The 1sσ level of ClH¹⁷⁺ at R = 0.15 bohr

An electron in ℝ³ has H = −½Δ − 17/r_A − 1/r_B in atomic units, with A and B fixed 0.15 apart. In ξ = (r_A+r_B)/0.15 and η = (r_B−r_A)/0.15, 1sσ has axial angular momentum m = 0, no node in ξ and no node in η. We enclose the 1sσ eigenvalue E.

Bounds are rounded outwards (lower ones down, upper ones up). Gaps and percentages come from the printed numbers, unless stated otherwise.

At R = 0 the level is the 1s state of charge 18, at −162. At large R, 1sσ becomes A's n = 1 parabolic state with n₁ = 0, n₂ = 0, at −289/2. The multipole series −289/2 − 1/R estimates −151.17, without proof.

With E = −(800/9)p², 2r_Ar_B(H−E) splits into
X = −∂(ξ²−1)∂ + p²(ξ²−1) − 2.7ξ on ξ > 1 and Y = −∂(1−η²)∂ + p²(1−η²) − 2.4η on |η| < 1.
Let α be X's lowest eigenvalue, and β Y's lowest. Both grow with p, and they cancel at the p of 1sσ. So any p and λ with α ≥ λ ≥ −β prove E ≥ −(800/9)p², and the reverse inequalities prove the reverse.

For a lower bound take p = 1.31 and λ = −0.115, and put ν = 2.7/2p = 135/131 and x = 2.62(ξ−1). Expand in Laguerre functions, f = e^(−x/2) Σ cₖLₖ(x). X is the diagonal 5.24(k+1/2) − ν(ν−1) − 2.7, plus D†D with D = x d/dx + x/2 − 4/131. D†D is a sum of squares that link neighbouring k. Dropping the squares that reach k ≥ 2 can only lower X + 0.115. It leaves a diagonal tail ≥ 10.4 and this form, exact in the proof and rounded here:
0.003533c₀² + 5.244c₁² + (0.03053c₀ + c₁)².
Gaussian elimination, here and below on the exact form, gives the pivots 0.00447 (c₀), 6.03 (c₁). Each negative one counts an eigenvalue under λ, and with no negative pivot, α ≥ −0.115.

On series Σ (2l+1)uₗPₗ(η) of Legendre polynomials, Y − 0.115 has the form Σ [(2l+1)(l²+l−2.515)uₗ² + 2.4(l+1)(uₗ−uₗ₊₁)² + 1.7161(l+1)(l+2)(uₗ−uₗ₊₂)²/(2l+3)]. Dropping the squares that reach l ≥ 4 leaves a tail ≥ 17.485 and this symmetric 4×4 band matrix:
l | diagonal | to l+1 | to l+2 | pivot
0 | 1.029 | −2.4 | −1.144 | 1.03
1 | 7.714 | −4.8 | −2.059 | 2.12
2 | 30.57 | −7.2 | – | 2.95
3 | 75.65 | – | – | 2.76
With no negative pivot, β ≥ 0.115 and E ≥ −(800/9)(1.31)² ≥ −152.6.

For an upper bound keep every square, but set the coefficients with k ≥ 2 or l ≥ 4 to zero, which can only raise α and β. At p = 1.3, λ = −0.13 and ν = 27/26, X + 0.13 gives
−0.009941c₀² + 5.190c₁² + (0.03846c₀ + c₁)² + (−0.9615c₁)²,
which is about −0.0085 at (c₀, c₁) = (1, 0), so α < −0.13. Y − 0.13 gives Σ [(2l+1)(l²+l−2.53)uₗ² + 2.4(l+1)(uₗ−uₗ₊₁)² + 1.69(l+1)(l+2)(uₗ−uₗ₊₂)²/(2l+3)], which is about −12 at (u₀, u₁, u₂, u₃) = (50, 19, 5, 1). So β < 0.13 and E < −150.2.

Keeping N Laguerre and L Legendre terms, and tuning p, gives these bounds on E. The spreads are the distances between the two bounds on α, and on β, at the true p.
N | L | α spread | β spread | lower | upper | gap/(−E) | time
0 | 0 | – | – | −524 | none | – | 6 ms
2 | 2 | 3×10⁻⁵ | 2 | −296 | −141 | 103% | 6 ms
2 | 4 | 3×10⁻⁵ | 0.02 | −152.3 | −151.0 | 0.86% | 5 ms
2 | 6 | 3×10⁻⁵ | 2×10⁻⁵ | −151.0660 | −151.0634 | 0.0017% | 6 ms
3 | 8 | 1×10⁻⁶ | 3×10⁻⁹ | −151.063806 | −151.063723 | 5.5×10⁻⁵% | 6 ms
4 | 8 | 1×10⁻⁷ | 3×10⁻⁹ | −151.0637493 | −151.0637419 | 4.9×10⁻⁶% | 6 ms
The first row, with no squares, solves 2p + 1.35/p − 1.8225/p² = 5.1. With long cuts but one whole group of squares omitted, the bound is −240 without p²(1−η²) (59% too low), −238 without 2.4(1−η) (58% too low) and −151.125 without D†D (0.041% too low). The estimate −151.17 was 0.070% too low.

Uncertified, the eigenfunctions of X and Y for 1sσ have ⟨ξ⟩ = 1.387, ⟨ξ²⟩ = 2.075, ⟨η⟩ = 0.612 and ⟨η²⟩ = 0.510. So ⟨1/r_A⟩ = (40/3)(1.387 + 0.612)/(2.075 − 0.510) = 17.0, ⟨1/r_B⟩ = (40/3)(1.387 − 0.612)/(2.075 − 0.510) = 6.60. Their unrounded values give ⟨−½Δ⟩ = 145 and, by the virial theorem, dE/dR = 40.

Changing B's charge at R = 0.15, cuts that reach a gap of 0.01% before rounding give:
Z_B | p | N | L | E
0 | 1.3 | 1 | 6 | [−144.51, −144.49]
0.25 | 1.3 | 1 | 6 | [−146.14, −146.13]
0.5 | 1.3 | 2 | 6 | [−147.78, −147.77]
0.75 | 1.3 | 2 | 6 | [−149.42, −149.41]
1 | 1.3 | 2 | 6 | [−151.07, −151.06]
1.25 | 1.3 | 2 | 6 | [−152.73, −152.71]
1.5 | 1.3 | 2 | 6 | [−154.39, −154.37]
The lowest m = 0 level is concave in Z_B, with slope −⟨1/r_B⟩, so the chords beside 1 prove 6.56 ≤ ⟨1/r_B⟩ ≤ 6.68.